Two atoms in a one-dimensional trap with a point barrier

Atoms A and B of masses 1 and 3 move on a continuous line, each in a harmonic trap with ħ = ω = 1, at whose centre sits a fixed point barrier C. Pairs repel by gδ(x − x′), with g(AB) = 2, g(AC) = 2 and g(BC) = 5. E is the lowest level of odd parity.

Bounds are rounded outwards (lower ones down, upper ones up). Gaps come from the printed numbers.

In mass-scaled coordinates this is a plane oscillator, where a pair of reduced mass μ makes a δ line of strength γ = g√μ: 2√(3/4) = 1.7321 for AB, 2√1 = 2.0000 for AC and 5√3 = 8.6603 for BC. Each ordering fills a wedge of angle φ, with cos²φ = (3/4) × 1/1² = 3/4 (30.00°) for BAC, cos²φ = (3/4) × 3/3² = 1/4 (60.00°) for ABC and φ = 90° for ACB. Free levels are 2, 2, 4, 4, 4, 4, 6, 6, …, and hard cores on all three pairs give 1 + 180°/90.00° in ACB, so 2 ≤ E ≤ 3.

In the free states with (1, 0) and (0, 1) quanta along and across AB, √π V = 1.7321 × [[1, 0], [0, 0]] + 2.0000 × [[3/4, 0.4330], [0.4330, 1/4]] + 8.6603 × [[1/4, −0.4330], [−0.4330, 3/4]] ≈ [[5.397, −2.884], [−2.884, 6.995]], with eigenvalues 3.203 and 9.189, so first order estimates 2 + 3.203/√π = 3.807, beyond even the hard-core value.

Weinstein weakens each line by letting it act on only n Hermite modes. With G their free resolvent, each negative eigenvalue of 1/γ + G(ε) is a level lifted above ε. Take ε = 2.72 and the mode x exp(−x²/2), which leaves 1.22 for the motion across. On one line G = Γ(−0.36)/2Γ(0.14) = −0.2916. Between lines whose directions differ by θ, √π G = Σⱼ C(2j, j) 4⁻ʲ cos²ʲ⁻¹θ (cos²θ − 2j sin²θ)/(2j + 2 − ε):
AB and AC, θ = 30.00°: √(3/4) × [−1/0.72 + (1/8)/1.28 − (9/128)/3.28 − (135/1024)/5.28 − 0.144/7.28 + …], so the whole series gives G = −0.6893
AB and BC, θ = 60.00°: √(1/4) × [−1/0.72 − (5/8)/1.28 − (33/128)/3.28 − (85/1024)/5.28 − 0.0246/7.28 + …], so G = −0.5574
AC and BC, θ = 180° − 90.00°: G = 0 at a right angle.
On AB, AC and BC, 1/γ + G = [[0.5774 − 0.2916, −0.6893, −0.5574], [−0.6893, 0.5000 − 0.2916, 0], [−0.5574, 0, 0.1155 − 0.2916]], with eigenvalues −0.751, −0.010 and 1.08. Of two free levels under 2.72, none can stay, so E ≥ 2.72. At 2.77, [[0.347, −0.644, −0.538], [−0.644, 0.270, 0], [−0.538, 0, −0.114]] lifts one of two, too few.

Rayleigh–Ritz with polynomials in each wedge's polar coordinates gives upper bounds. Gaps are relative to the shift from 2, about 0.729.
n | trial functions | lower | upper | gap | time
1 | 6 | 2.72 | 2.94 | 30% | 0.13 s
2 | 18 | 2.7288 | 2.7346 | 0.80% | 0.15 s
4 | 60 | 2.729047 | 2.729121 | 0.010% | 0.20 s
8 | 126 | 2.729095 | 2.729109 | 0.0019% | 0.34 s
16 | 270 | 2.7291051 | 2.7291080 | 0.00040% | 0.67 s
32 | 432 | 2.72910735 | 2.72910797 | 8.5×10⁻⁵% | 1.6 s
So 2.72910735 ≤ E ≤ 2.72910797. Eight modes give 2.583 without AB (whose trial ⟨V⟩ is 0.019), 2.309 without AC (whose trial ⟨V⟩ is 0.155) and 2.080 without BC (whose trial ⟨V⟩ is 0.042).

The same methods enclose the other low levels of this symmetry.
level | free | bounds (lower at n = 8) | all cores hard
second | 2 | [3.411093, 3.411163] | 1 + 180°/60.00° ≈ 4.000 in ABC
third | 4 | [4.523592, 4.523606] | 3 + 180°/90.00° ≈ 5.000 in ACB
fourth | 4 | [4.695994, 4.696030] | 1 + 360°/90.00° ≈ 5.000 in ACB
fifth | 4 | [5.233138, 5.233231] | 3 + 180°/60.00° ≈ 6.000 in ABC
sixth | 4 | [5.38601, 5.38622] | 1 + 180°/30.00° ≈ 7.000 in BAC

Scaling all couplings:
g(AB), g(AC), g(BC) | lower at n = 16 | upper
0.2, 0.2, 0.5 | 2.1643072 | 2.1643073
1, 1, 2.5 | 2.5506947 | 2.5506962
4, 4, 10 | 2.8492889 | 2.8492929
20, 20, 50 | 2.9664415 | 2.9664439